Cutting planes from counting electrons and coupling spins: 7 electrons in 8 orbitals of FeCH₃ with its Fe–C bond stretched to 3.70 Å

FeCH₃, with its Fe–C bond stretched from 1.98 to 3.70 Å. Its heavy atoms lie along y. We keep 7 electrons in 8 localized ROHF/def2-SVP orbitals of the doublet, and freeze the other 28. Filled in the mean field: 1 = d(Fe), 2 = d′(Fe), 3 = σ(Fe–C). Half filled: 4 = dxz(Fe). Empty: 5 = σ*(Fe–C), 6 = d′′(Fe), 7 = outer d(Fe), 8 = outer d′(Fe). Outer orbitals lie beyond the valence shells.

H = Σ h_pq E_pq + ½ Σ (pq|rs)(E_pq E_rs − δ_qr E_ps), where E_pq = a_p†a_q + b_p†b_q, and a and b annihilate up and down electrons. Our bounds are for this finite model, defined by these rounded integrals, with h_pq = h_qp, (pq|rs) = (qp|rs) = (rs|pq) and all others zero. Repulsion integrals under 6 were replaced by their mean field. All energies are in millihartree.
h11 = −4014, h22 = −4014, h33 = −1644, h44 = −3941, h55 = −1879, h66 = −4062, h77 = −2012, h88 = −2012, h17 = −75, h18 = 813, h27 = 813, h28 = 75, h35 = −256, h36 = 48, h56 = 130
(11|11) = 859, (11|22) = 793, (11|33) = 208, (11|44) = 794, (11|55) = 296, (11|66) = 820, (11|77) = 592, (11|88) = 629, (22|22) = 858, (22|33) = 208, (22|44) = 795, (22|55) = 296, (22|66) = 820, (22|77) = 629, (22|88) = 592, (33|33) = 371, (33|44) = 205, (33|55) = 271, (33|66) = 209, (33|77) = 199, (33|88) = 199, (44|44) = 861, (44|55) = 295, (44|66) = 793, (44|77) = 592, (44|88) = 592, (55|55) = 260, (55|66) = 297, (55|77) = 278, (55|88) = 278, (66|66) = 873, (66|77) = 606, (66|88) = 606, (77|77) = 526, (77|88) = 486, (88|88) = 526
(12|12) = 33, (14|14) = 33, (15|15) = 6, (16|16) = 23, (17|17) = 14, (18|18) = 140, (24|24) = 33, (25|25) = 6, (26|26) = 23, (27|27) = 140, (28|28) = 14, (35|35) = 101, (46|46) = 39, (47|47) = 13, (48|48) = 13, (56|56) = 7, (57|57) = 16, (58|58) = 16, (67|67) = 9, (68|68) = 9, (78|78) = 20
(11|17) = 20, (11|18) = −223, (11|27) = −202, (11|28) = −18, (11|35) = 74, (11|36) = −10, (11|46) = 17, (11|56) = −33, (22|17) = 18, (22|18) = −202, (22|27) = −223, (22|28) = −20, (22|35) = 74, (22|36) = −10, (22|46) = −17, (22|56) = −33, (33|35) = −112, (44|17) = 18, (44|18) = −202, (44|27) = −203, (44|28) = −18, (44|35) = 74, (44|36) = −7, (44|56) = −28, (55|18) = −13, (55|27) = −13, (55|35) = −32, (55|56) = −6, (66|17) = 19, (66|18) = −213, (66|27) = −213, (66|28) = −19, (66|35) = 73, (66|36) = −11, (66|56) = −36, (77|17) = 10, (77|18) = −109, (77|27) = −111, (77|28) = −10, (77|35) = 66, (77|36) = −7, (77|46) = −11, (77|56) = −21, (88|17) = 10, (88|18) = −111, (88|27) = −109, (88|28) = −10, (88|35) = 66, (88|36) = −7, (88|46) = 11, (88|56) = −21
(12|17) = −11, (12|28) = −11, (12|78) = 19, (14|16) = −8, (14|48) = −11, (14|58) = 10, (15|58) = 8, (16|68) = −9, (17|18) = −12, (17|27) = −12, (17|28) = 12, (18|27) = 115, (18|28) = 12, (18|56) = 11, (24|26) = 8, (24|47) = −11, (24|57) = −10, (25|57) = 8, (26|67) = −9, (27|28) = 12, (27|56) = 11, (37|57) = 8, (38|58) = 8

How far can a lower bound on the energy E of the lowest doublet be raised by linear inequalities that can be derived by hand, with no new matrix conditions? The variational 2-RDM (two-electron reduced density matrix) lower bound, or bootstrap, is a semidefinite program. Its unknowns are the one- and two-body moments (expectation values), and it minimizes ⟨H⟩ under conditions that the true state meets. The moments that it finds, the minimizer, need not be those of any state. They can be taken real, and averaged over spin rotations and the changes of orbitals' signs that leave H unchanged. For an open shell, averaging over rotations makes the program smaller but the bound weaker. We start with the sum rules ⟨N⟩ = 7, ⟨E_pq N⟩ = 7⟨E_pq⟩ and ⟨S²⟩ = ¾, and with ⟨O†O⟩ ≥ 0 for every O that removes two electrons (the P condition), adds two (Q) or moves one (G). At each step we try several further conditions, and keep the cheapest that gains at least two thirds as much as the best.

For orbital 1, say, n1 = E11, m1 = 2 − n1, q1 = n1 − 1, S1 is its spin, and z1, s1 and d1 project on zero, single and double occupation. A configuration lists the number of electrons in each orbital. The upper bound comes from a truncated configuration-interaction (CI) trial state, here CI in the configurations 12111100, 12211000, 12110200 and 01111111, at −12997.709. Its main configurations, with their weights rounded down, are 12111100 98.7%, 12110200 0.58%, 01111111 0.35%, 12211000 0.31%. We build several such states with the help of full CI, which is affordable here, and pick one with a small error. Full CI also guides the search, by showing how much is left to gain. Numbers are computed in floating point unless they are called proved. Proved bounds are rounded outwards. Unproved energies and gains can be off by 1 in their last digit, as we round them so that they add up. Working uses the printed numbers, an expectation value given without working uses the unrounded moments, and a 0 may be a small number rounded.

Step 1. P, Q and G give −13078.547, which leaves a gap of 80.838. We show a few of the moments, rounded, in units of 10⁻³. We mostly pick ones that differ a lot from the trial state's, or that a test below depends on.
moment | meaning | trial state | minimizer
m2 | holes in d′(Fe) | 4 | 776
q3 | excess electrons in σ(Fe–C) | 3 | 260
s3 | σ(Fe–C) singly occupied | 997 | 728
q3q5 | excess electrons in σ(Fe–C) times excess electrons in σ*(Fe–C) | 0 | −112
S2·S3 | spin correlation of d′(Fe) and σ(Fe–C) | 0 | −359
S3·S5 | spin correlation of σ(Fe–C) and σ*(Fe–C) | 248 | 109
E53 | an electron from σ(Fe–C) to σ*(Fe–C) | 0 | 178
Against the trial state, the minimizer changes the terms of H that move no electrons by +28.48. Among the others, it saves most on moving an electron from σ(Fe–C) to σ*(Fe–C) (−38.67), then an electron from d(Fe) to outer d′(Fe) (−15.05), then an electron from d′(Fe) to outer d(Fe) (−14.79).

To find the numbered tests, we scan thousands of simple inequalities at the minimizer, and pick a few that it breaks, favouring short ones with a large estimated gain.

(1) X = q3 + q5, the electrons in σ(Fe–C) and σ*(Fe–C) less 2, takes integer values, so X² ≥ X.
⟨X⟩ = ⟨q3 + q5⟩ = 260 + 137 = 397
⟨X²⟩ = ⟨2 − s3 − s5 + 2 q3q5⟩ = 2000 − 728 − 791 + 2(−112) = 257
⟨½X(X − 1)⟩ = ½(257) − ½(397) = −70, which is impossible. The trial state gives 5.8.

(2) The spin of σ(Fe–C) can't pair fully with d(Fe), d′(Fe) and d′′(Fe) at once. They have spin j ≤ 3/2, and its product with a spin ½ is at least −(j + 1)/2. So S3·(S1 + S2 + S6) ≥ −(5/4) s3.
⟨(5/4) s3 + S1·S3 + S2·S3 + S3·S6⟩ = (5/4)(728) + (−362) + (−359) + (−370) = −181, which is impossible. The trial state gives 417. Mixing in 181/598 ≈ 30% of the trial state would repair it, so alone it can close at most that much of the gap.

(3) Let T = S3 + S5, the spin of σ(Fe–C) and σ*(Fe–C), and R = S − T. They must couple to spin ½, so T·S = ½(S² + T² − R²) is 0 if T² = 0, and otherwise has these ranges: T² = ¾, −¼ to ¾; T² = 2, −½ to 1. So 1 + 2 T² + 10 T·S ≥ 0.
⟨T²⟩ = ⟨¾ s3 + ¾ s5 + 2 S3·S5⟩ = ¾(728) + ¾(791) + 2(109) ≈ 1357
⟨T·R⟩ = ⟨S1·S3 + S2·S3 + S3·S4 + S3·S6 + S3·S7 + S3·S8 + S1·S5 + S2·S5 + S4·S5 + S5·S6 + S5·S7 + S5·S8⟩ = −362 + (−359) + (−109) + (−370) + 0 + 0 + (−173) + (−173) + (−616) + (−168) + (−2) + (−2) = −2334
With T·S = T² + T·R, ⟨1 + 2 T² + 10 T·S⟩ = ⟨1 + 12 T² + 10 T·R⟩ = 1000 + 12(1357) + 10(−2334) = −6056, which is impossible. The trial state gives 11.3.

A triangle inequality says that the probabilities of an occupation pattern on three spin orbitals and of its opposite have a nonnegative sum.
A condition's cost is its number of Lagrange multipliers: one for an equation or inequality, and r(r + 1)/2 for each spin block with r rows, which makes 6304 for P, Q and G. Its gain is the rise in the bound when we add it and solve again.
condition | cost | gain
(1) alone | 1 | 7.035
(2) alone | 1 | 1.352
(3) alone | 1 | 13.446
(1) for every choice of orbitals | 28 | 7.253
(3) for every choice of orbitals | 28 | 15.974
all triangle inequalities | 1120 | 0.459
We keep (3) alone, and the gap falls to 67.392.

Step 2.
moment | meaning | trial state | minimizer
q3 | excess electrons in σ(Fe–C) | 3 | 225
m2q4 | holes in d′(Fe) times excess electrons in dxz(Fe) | 0 | 118
q4q6 | excess electrons in dxz(Fe) times excess electrons in d′′(Fe) | 0 | 188
S1·S5 | spin correlation of d(Fe) and σ*(Fe–C) | −394 | 43
E53 | an electron from σ(Fe–C) to σ*(Fe–C) | 0 | 154

(4) X = q3 + q5 + n8, the electrons in σ(Fe–C), σ*(Fe–C) and outer d′(Fe) less 2, takes integer values, so X² ≥ X.
⟨X⟩ = ⟨q3 + q5 + n8⟩ = 225 + 130 + 12 = 367
⟨X²⟩ = ⟨2 + n8 − s3 − s5 + 2 d8 + 2 q3q5 + 2 q3n8 + 2 q5n8⟩ = 2000 + 12 − 764 − 827 + 2(4) + 2(−96) + 2(−3) + 2(−5) = 221
⟨½X(X − 1)⟩ = ½(221) − ½(367) = −73, which is impossible. The trial state gives 5.8.

(5) An orbital that is empty or doubly occupied acts as a spin ½ (Anderson's pseudospin), which adding a pair flips. W = ¼[(n4 − 1)(n6 − 1) − (E46² + E64²)] is a product of the pseudospins of dxz(Fe) and d′′(Fe). It is ¼ or −¾ if neither is singly occupied, and otherwise 0. So W ≤ ¼(1 − s4).
⟨¼(1 − s4) − W⟩ = ⟨¼ − ¼ s4 − ¼ q4q6 + ½ E64²⟩ = 250 − ¼(836) − ¼(188) + ½(−84) = −48, which is impossible. The trial state gives 0.

(6) An odd number of electrons in d′(Fe) and outer d(Fe) leaves a net spin. With Y = m2 − 2 q4 − n7 − 1 and T = S2 + S7, Y + 2Tz is odd, so its square is at least 1, and averaging over rotations gives 3Y² + 4T² ≥ 3.
⟨Y²⟩ = ⟨5 − m2 + 4 q4 + 3 n7 + 2 z2 − 4 s4 + 2 d7 − 4 m2q4 − 2 m2n7 + 4 q4n7⟩ = 5000 − 650 + 4(−117) + 3(12) + 2(97) − 4(836) + 2(4) − 4(118) − 2(19) + 4(−1) = 262
⟨T²⟩ = ⟨¾ s2 + ¾ s7 + 2 S2·S7⟩ = ¾(457) + ¾(4) + 2(−4) ≈ 338
⟨3Y² + 4T² − 3⟩ = 3(262) + 4(338) − 3000 = −862, which is impossible. The trial state gives 0.3.

condition | cost | gain
(4) alone | 1 | 6.594
(5) alone | 1 | 0.514
(6) alone | 1 | 0.309
(1) alone | 1 | 6.220
(4), (5) and (6) | 3 | 7.589
(1) for every choice of orbitals | 28 | 6.269
(4) for every choice of orbitals | 56 | 7.092
(5) for every choice of orbitals | 56 | 0.541
(6) for every choice of orbitals | 168 | 0.654
all triangle inequalities | 1120 | 1.349
The last addition has raised the gain of all triangle inequalities from 0.459 to 1.349. We keep (4) alone, and the gap falls to 60.798.

Step 3.
moment | meaning | trial state | minimizer
d7 | outer d(Fe) doubly occupied | 0 | 5
S1·S2 | spin correlation of d(Fe) and d′(Fe) | 0 | 143
S1·S5 | spin correlation of d(Fe) and σ*(Fe–C) | −394 | 60
S2·S3 | spin correlation of d′(Fe) and σ(Fe–C) | 0 | −332
E53 | an electron from σ(Fe–C) to σ*(Fe–C) | 0 | 124

(7) While σ(Fe–C) holds one electron, the other orbitals have spin 0 or 1, to make ½ in all. Then S3·S = ½(S² + S3² − (S − S3)²) is ¾ or −¼. So S3·S ≥ −¼ s3.
⟨S3·S⟩ = ⟨¾ s3 + S1·S3 + S2·S3 + S3·S4 + S3·S5 + S3·S6 + S3·S7 + S3·S8⟩ = ¾(831) + (−349) + (−332) + (−318) + 151 + (−330) + (−1) + 1 ≈ −555
⟨¼ s3 + S3·S⟩ = ¼(831) + (−555) ≈ −347, which is impossible. The trial state gives 0.3.

(8) The spin of d(Fe) can couple to d′(Fe) only while that holds one electron, and S1·S2 is −¾ in a singlet and ¼ in a triplet. So S1·S2 ≤ ¼ s2.
⟨¼ s2 − S1·S2⟩ = ¼(479) − 143 = −23.25, which is impossible. The trial state gives 0.9.

(9) W = 2 S2·S7 + S5·S7 vanishes unless outer d(Fe) has an unpaired electron. If only orbital 2 has one too, W ≥ −3/2, and if only 5 has, W ≥ −¾. If both have, W is ¾ in the quartet and −¾ ± ½√3 in the doublets. So, rounding down, W ≥ −(13/8) s7.
⟨(13/8) s7 + 2 S2·S7 + S5·S7⟩ = (13/8)(4) + 2(−5) + (−3) = −6.5, which is impossible. The trial state gives 0.7.

condition | cost | gain
(7) alone | 1 | 2.740
(8) alone | 1 | 0.165
(9) alone | 1 | 0.238
(1) alone | 1 | 0.129
(7) for every choice of orbitals | 8 | 3.397
(1) for every choice of orbitals | 28 | 0.163
(8) for every choice of orbitals | 56 | 0.234
(9) for every choice of orbitals | 336 | 0.472
The last addition has cut the gain of (1) from 6.220 to 0.129. We keep (7) alone, and the gap falls to 58.058.

Step 4. The unit is now 10⁻⁴.
moment | meaning | trial state | minimizer
d7 | outer d(Fe) doubly occupied | 0 | 55
m2 | holes in d′(Fe) | 35 | 6458
s1 | d(Fe) singly occupied | 9965 | 5049
q1q4 | excess electrons in d(Fe) times excess electrons in dxz(Fe) | 0 | −1888
E53 | an electron from σ(Fe–C) to σ*(Fe–C) | 0 | 1259
Against the trial state, the minimizer changes the terms of H that move no electrons by +77.11. Among the others, it saves most on moving an electron from σ(Fe–C) to σ*(Fe–C) (−37.02), then an electron from d(Fe) to outer d′(Fe) (−19.46), then an electron from d′(Fe) to outer d(Fe) (−18.91).

(10) The spin of d′(Fe) can couple to outer d(Fe) only while that holds one electron. So S2·S7 ≥ −¾ s7.
⟨¾ s7 + S2·S7⟩ = ¾(34) + (−47) = −21.5, which is impossible. The trial state gives 0.4.

(11) The spin of outer d(Fe) can't pair fully with d′(Fe), σ*(Fe–C) and outer d′(Fe) at once. They have spin j ≤ 3/2. So S7·(S2 + S5 + S8) ≥ −(5/4) s7.
⟨(5/4) s7 + S2·S7 + S5·S7 + S7·S8⟩ = (5/4)(34) + (−47) + (−32) + (−12) = −48.5, which is impossible. The trial state gives 16.4. So alone it can close at most 48.5/64.9 ≈ 75% of the gap.

(12) An odd number of electrons in d(Fe) and outer d′(Fe) leaves a net spin. With Y = q1 + 2 q4 + n8 and T = S1 + S8, Y + 2Tz is odd, so 3Y² + 4T² ≥ 3.
⟨Y²⟩ = ⟨5 + n8 − s1 − 4 s4 + 2 d8 + 4 q1q4 + 2 q1n8 + 4 q4n8⟩ = 50000 + 145 − 5049 − 4(8676) + 2(55) + 4(−1888) + 2(−78) + 4(−63) = 2542
⟨T²⟩ = ⟨¾ s1 + ¾ s8 + 2 S1·S8⟩ = ¾(5049) + ¾(35) + 2(−48) = 3717
⟨3Y² + 4T² − 3⟩ = 3(2542) + 4(3717) − 30000 = −7506, which is impossible. The trial state gives 0.

condition | cost | gain
(10) alone | 1 | 0.092
(11) alone | 1 | 0.238
(12) alone | 1 | 0.254
(9) alone | 1 | 0.249
(10) for every choice of orbitals | 56 | 0.202
(12) for every choice of orbitals | 168 | 0.762
(9) for every choice of orbitals | 336 | 0.503
We keep (12) for every choice of orbitals, and the gap falls to 57.296.

In one more step we solve with 8 conditions, but the one that we would keep narrows the gap by under 1%. We stop without it.

Erdahl's T1 condition is ⟨O†O + OO†⟩ ≥ 0 for any sum O of products of three annihilators. The three-body terms cancel. T2 is like T1, but for products of a creator followed by two annihilators. T2′ extends T2 by letting each of its two squares add its own single annihilators, on any of the same orbitals, to O.
These four additions cost 171, and close 29% of the gap. Leaving out each addition in turn would lose 8.771, 6.755, 2.802 and 0.762. For comparison, P, Q and G would leave 66.848 with all of T1 at a cost of 15792, or 41.324 with all of T2′ at a cost of 164856. On top of all of T2′, our inequalities would still gain 8.330, so it doesn't imply them all.

For the member of the multiplet with Sz = S, which S₊ annihilates, instead of the average over rotations, P, Q and G alone would cost 18200 and leave an energy gap of 60.541.

For the conditions that we kept, the Lagrange multipliers write H as a constant plus terms with nonnegative expectation values (a sum-of-squares certificate, too long to print). Rounding them and the trial state, checking in exact arithmetic and rounding the result outwards proves −13055.006 ≤ E ≤ −12997.709.
Evaluating the certificate in the trial state shows where the remaining gap is, rounded so as to add up: 5.719 in P, 2.529 in Q, 48.166 in G, 0.028 in (3), 0.851 in (4) and 0.003 in (7). The other condition has under 0.001. Full CI gives −13010.322, so 12.613 of the gap is the trial state's own error.